The anatomy of a DQG certificate for FSiP with Si–F at 2.7 Å, (12e, 10o)

The model geometry is linear, with these bond lengths in Å: Si–F 1.60; Si–P 1.95. From there Si–F is set to 2.7 Å, the pieces moving rigidly. H is the Coulomb Hamiltonian of 12 electrons in the 10 natural orbitals of a ¹A₁ CASSCF/def2-SVP solution, with 13 inner orbitals (9 a₁, 2 b₁, 2 b₂) kept full. This finite model is defined by its integrals in double precision, and its lower bounds say nothing about the continuum.

Orbitals (C2v labels; main atomic weights):
1 (b₁), 2 (b₂): F 2pπ
3 (a₁): σ(Si–P); Si 3s 50%, P 3p 33%
4 (b₁), 5 (b₂): π(Si–P); P 3p 60%, Si 3p 39%
6 (a₁): σ(Si–F); F 2p 59%, Si 3p 21%
7 (a₁): σ*(Si–F); F 2p 38%, Si 3p 28%, P 3p 16%
8 (b₁), 9 (b₂): π*(Si–P); Si 3p 59%, P 3p 40%
10 (a₁): σ*(Si–P); Si 3p 30%, P 3p 29%, non-valence 19%

The determinant Φ with occupations |2222220000⟩ lies at −728.5509 hartree. E is H's lowest singlet eigenvalue, in millihartree (mEh) from there, and −E will be called the correlation energy. Which spin and symmetry blocks of the D, Q and G conditions carry the lower bound, and which squares hold its slack?

Energy bounds are rounded outwards (lower ones down, upper ones up). The gaps and percentages that follow come from the printed numbers, except the channels' shares in Φ and Ψ, which are rounded to add up to 100%.

⟨H⟩ is linear in the one- and two-electron density matrices (the moments), so its minimum under conditions that every state obeys is a lower bound, here certified in interval arithmetic. The minimizing moments are called the optimum. With annihilators a, occupations n = a†a and their total N, ⟨B†B⟩ ≥ 0 for any linear combination B of monomials aa (D), a†a† (Q) or a†a (G). For aaa (T1) or a†aa (T2), the three-electron terms cancel in ⟨B†B + BB†⟩ ≥ 0. T2′ is ⟨B†B + CC†⟩ ≥ 0, where C is of type a†aa and B adds single annihilators to it. The moments are spin-invariant, and obey the sum rules ⟨X(N − 12)⟩ = ⟨XS_z⟩ = 0 for X = 1 or a†a. So the 12 electrons form 21 singlet and 45 triplet pairs, and the 8 holes 10 and 18. The singlet operators are P(p,q) = (a_p↑a_q↓ + a_q↑a_p↓)/√2, P(p,p) = a_p↑a_p↓ and C(p,q) = (a†_p↑a_q↑ + a†_p↓a_q↓)/√2, and the triplets are represented by R(p,q) = a_p↑a_q↑ and M(p,q) = a†_p↑a_q↓. Each condition thus splits into a singlet and a triplet channel, which are matrices with a row for each operator.

Full CI (3,588 ¹A₁ functions) gives a state Ψ with the leading weights |2222220000⟩ 0.705, |2222202000⟩ 0.173, |2221120110⟩ 0.015, |2220220200⟩ 0.015, |2222020020⟩ 0.015, |2211221100⟩ 0.0098 and occupations 1.998, 1.998, 1.935, 1.913, 1.913, 1.599, 0.428, 0.094, 0.094, 0.027. Another singlet lies only about 44 mEh higher, so an optimum may resemble a mixture of states more than Ψ. Ψ proves E ≤ −203.482 and is numerically exact, so a lower bound's gap to that is its own slack. DQG gives E ≥ −227.7 in 0.4 s, a gap of 24.218 mEh, or 12% of the correlation energy.

The multipliers found write H − L = Σ w B†B, with L the bound and w ≥ 0 in mEh, up to the sum rules and the spin average. So in Φ the squares add up to −L = 227.7 mEh. These are the largest, with the leading terms of each normalized B (all such details are uncertified).
block | terms of B that annihilate Φ | its other terms | w | ⟨B†B⟩ in Φ | product
G singlet A₁ | 0.45 C(4,8) + 0.45 C(5,9) − 0.36 C(6,10) + … | 0.19 C(8,4) + 0.19 C(9,5) − 0.16 C(7,3) − 0.10 C(3,3) − 0.09 C(10,6) + … | 578 | 0.12 | 69.4
G singlet A₁ | 0.38 C(6,7) − 0.29 C(7,10) − 0.26 C(8,8) + … | 0.34 C(1,1) + 0.34 C(2,2) − 0.28 C(4,4) − 0.28 C(5,5) − 0.24 C(3,3) + … | 1351 | 0.048 | 64.8
Q singlet A₁ | 0.63 P†(6,6) + 0.59 P†(6,7) − 0.27 P†(1,1) + … | 0.31 P†(7,7) + … | 319 | 0.099 | 31.6
Q singlet A₁ | 0.65 P†(1,1) + 0.65 P†(2,2) + 0.26 P†(6,7) + … | 0.15 P†(7,7) − 0.03 P†(7,10) + … | 500 | 0.022 | 11.0
That is 78% of the sum.

In Ψ they add up to the gap, and the bound would be exact if every B annihilated Ψ. These are the largest there.
block | terms of B that annihilate Φ | its other terms | w | ⟨B†B⟩ in Ψ | product
G singlet A₁ | 0.45 C(4,8) + 0.45 C(5,9) − 0.36 C(6,10) + … | 0.19 C(8,4) + 0.19 C(9,5) − 0.16 C(7,3) − 0.10 C(3,3) − 0.09 C(10,6) + … | 578 | 0.0047 | 2.72
G triplet A₁ | 0.60 M(3,3) + 0.45 M(7,10) − 0.36 M(6,10) + … | 0.05 M(7,6) + 0.04 M(7,3) − 0.03 M(8,4) − 0.03 M(9,5) + 0.03 M(10,3) + … | 146 | 0.010 | 1.46
G triplet A₁ | 0.43 M(3,3) + 0.43 M(3,10) − 0.36 M(8,8) + … | 0.08 M(8,4) + 0.08 M(9,5) − 0.06 M(7,3) − 0.04 M(10,3) − 0.04 M(7,6) + … | 237 | 0.0061 | 1.45
G singlet A₁ | 0.38 C(6,7) − 0.29 C(7,10) − 0.26 C(8,8) + … | 0.34 C(1,1) + 0.34 C(2,2) − 0.28 C(4,4) − 0.28 C(5,5) − 0.24 C(3,3) + … | 1351 | 0.00087 | 1.18
That is 28% of the sum.

Each channel's share of those two sums, over all its squares before rounding, and the bound without it:
channel | rows | in Φ | in Ψ | E ≥ without it | factor on the gap
D singlet | 55 | 4% | 7% | −235.5 | ×1.32
D triplet | 45 | < 1% | 4% | −228.8 | ×1.05
Q singlet | 55 | 25% | 12% | −286.0 | ×3.41
Q triplet | 45 | < 1% | 4% | −234.2 | ×1.27
G singlet | 100 | 64% | 50% | −1110 | ×37.4
G triplet | 100 | 7% | 23% | −234.3 | ×1.27

Without the G singlet, the optimum violates G, for example on orbitals 1, 2 [F 2pπ] and 9 [π*(Si–P)]. Take B₁ = n₉↓, B₂ = n₁↑ and B₃ = n₂↑.
rounded mean of | Ψ | optimum
B₁†B₁ = n₉↓ | 0.047 | 0.648
B₂†B₂ = n₁↑ | 0.999 | 0.521
B₃†B₃ = n₂↑ | 0.999 | 0.521
B₁†B₂ = n₁↑n₉↓ | 0.047 | 0.485
B₁†B₃ = n₂↑n₉↓ | 0.047 | 0.480
B₂†B₃ = n₁↑n₂↑ | 0.998 | 0.043
For B = B₁ − B₂ − B₃, the last column gives ⟨B†B⟩ = 0.648 + 0.521 + 0.521 − 2×0.485 − 2×0.480 + 2×0.043 = −0.154, against 3.853 in Ψ.

Without the Q singlet, the optimum violates Q, for example on orbitals 6 [σ(Si–F)] and 7 [σ*(Si–F)]. Take B₁ = a†₇↑a†₇↓ and B₂ = a†₆↑a†₆↓.
rounded mean of | Ψ | optimum
B₁†B₁ = (1−n₇↑)(1−n₇↓) = 1 − n₇↑ − n₇↓ + n₇↑n₇↓ | 0.768 | 0.266
B₂†B₂ = (1−n₆↑)(1−n₆↓) = 1 − n₆↑ − n₆↓ + n₆↑n₆↓ | 0.191 | 0.009
B₁†B₂ = a₇↓a₇↑a†₆↑a†₆↓ = a†₆↑a†₆↓a₇↓a₇↑ | −0.379 | −0.213
In the last column the cross term's size exceeds the Cauchy–Schwarz limit √(0.266×0.009) = 0.049. For B = B₁ + B₂, ⟨B†B⟩ = 0.266 + 0.009 − 2×0.213 = −0.151, against 0.201 in Ψ.

Without the D singlet, the optimum violates D, for example on orbitals 3 [σ(Si–P)], 4 [π(Si–P)] and 8 [π*(Si–P)]. Take B₁ = a₃↓a₃↑, B₂ = a₄↓a₄↑ and B₃ = a₈↓a₈↑.
rounded mean of | Ψ | optimum
B₁†B₁ = n₃↑n₃↓ | 0.946 | 0.944
B₂†B₂ = n₄↑n₄↓ | 0.937 | 0.867
B₃†B₃ = n₈↑n₈↓ | 0.026 | 0.030
B₁†B₂ = a†₃↑a†₃↓a₄↓a₄↑ | 0.011 | 0.030
B₁†B₃ = a†₃↑a†₃↓a₈↓a₈↑ | −0.058 | −0.118
B₂†B₃ = a†₄↑a†₄↓a₈↓a₈↑ | −0.140 | −0.160
For B = B₁ + B₂ + 6B₃, the last column gives ⟨B†B⟩ = 0.944 + 0.867 + 36×0.030 + 2×0.030 − 12×0.118 − 12×0.160 = −0.385, against 0.465 in Ψ.

Without the G triplet, the optimum violates G, for example on orbitals 8, 9 [π*(Si–P)]. Take B₁ = a†₉↑a₉↓ and B₂ = a†₈↑a₈↓.
rounded mean of | Ψ | optimum
B₁†B₁ = (1−n₉↑)n₉↓ = n₉↓ − n₉↑n₉↓ | 0.021 | −0.003
B₂†B₂ = (1−n₈↑)n₈↓ = n₈↓ − n₈↑n₈↓ | 0.021 | −0.003
B₁†B₂ = a†₉↓a₉↑a†₈↑a₈↓ = a†₈↑a†₉↓a₉↑a₈↓ | −0.007 | −0.008
The last column's −0.003 for B₁ is already impossible, and the cross term makes it worse. For B = B₁ + B₂, ⟨B†B⟩ = −0.003 − 0.003 − 2×0.008 = −0.022, against 0.028 in Ψ.

Without the Q triplet, the optimum violates Q, for example on orbitals 6 [σ(Si–F)] and 7 [σ*(Si–F)]. For B = a†₆↑a†₇↑, B†B = (1−n₆↑)(1−n₇↑) = 1 − n₆↑ − n₇↑ + n₆↑n₇↑ has the mean 0.006 in Ψ, but −0.019 in that optimum.

Dropping a single symmetry block of G gives these lower bounds, and factors on the gap.
symmetry | rows | singlet | triplet
A₁ | 34 | −1109 (×37.4) | −233.2 (×1.23)
A₂ | 18 | −231.4 (×1.15) | −228.1 (×1.02)
B₁ | 24 | −232.8 (×1.21) | −228.5 (×1.03)
B₂ | 24 | −232.8 (×1.21) | −228.5 (×1.03)

Adding three-index channels to DQG, one at a time:
added | rows | E ≥ | gap closed | seconds
T1 doublet | 330 | −216.73 | 45% | 0.9
T1 quartet | 120 | −223.46 | 18% | 0.5
T2′ doublet | 1010 | −205.387 | 92% | 6.9
T2′ quartet | 450 | −216.27 | 47% | 1.1
all four | 1910 | −205.387 | 92% | 9.1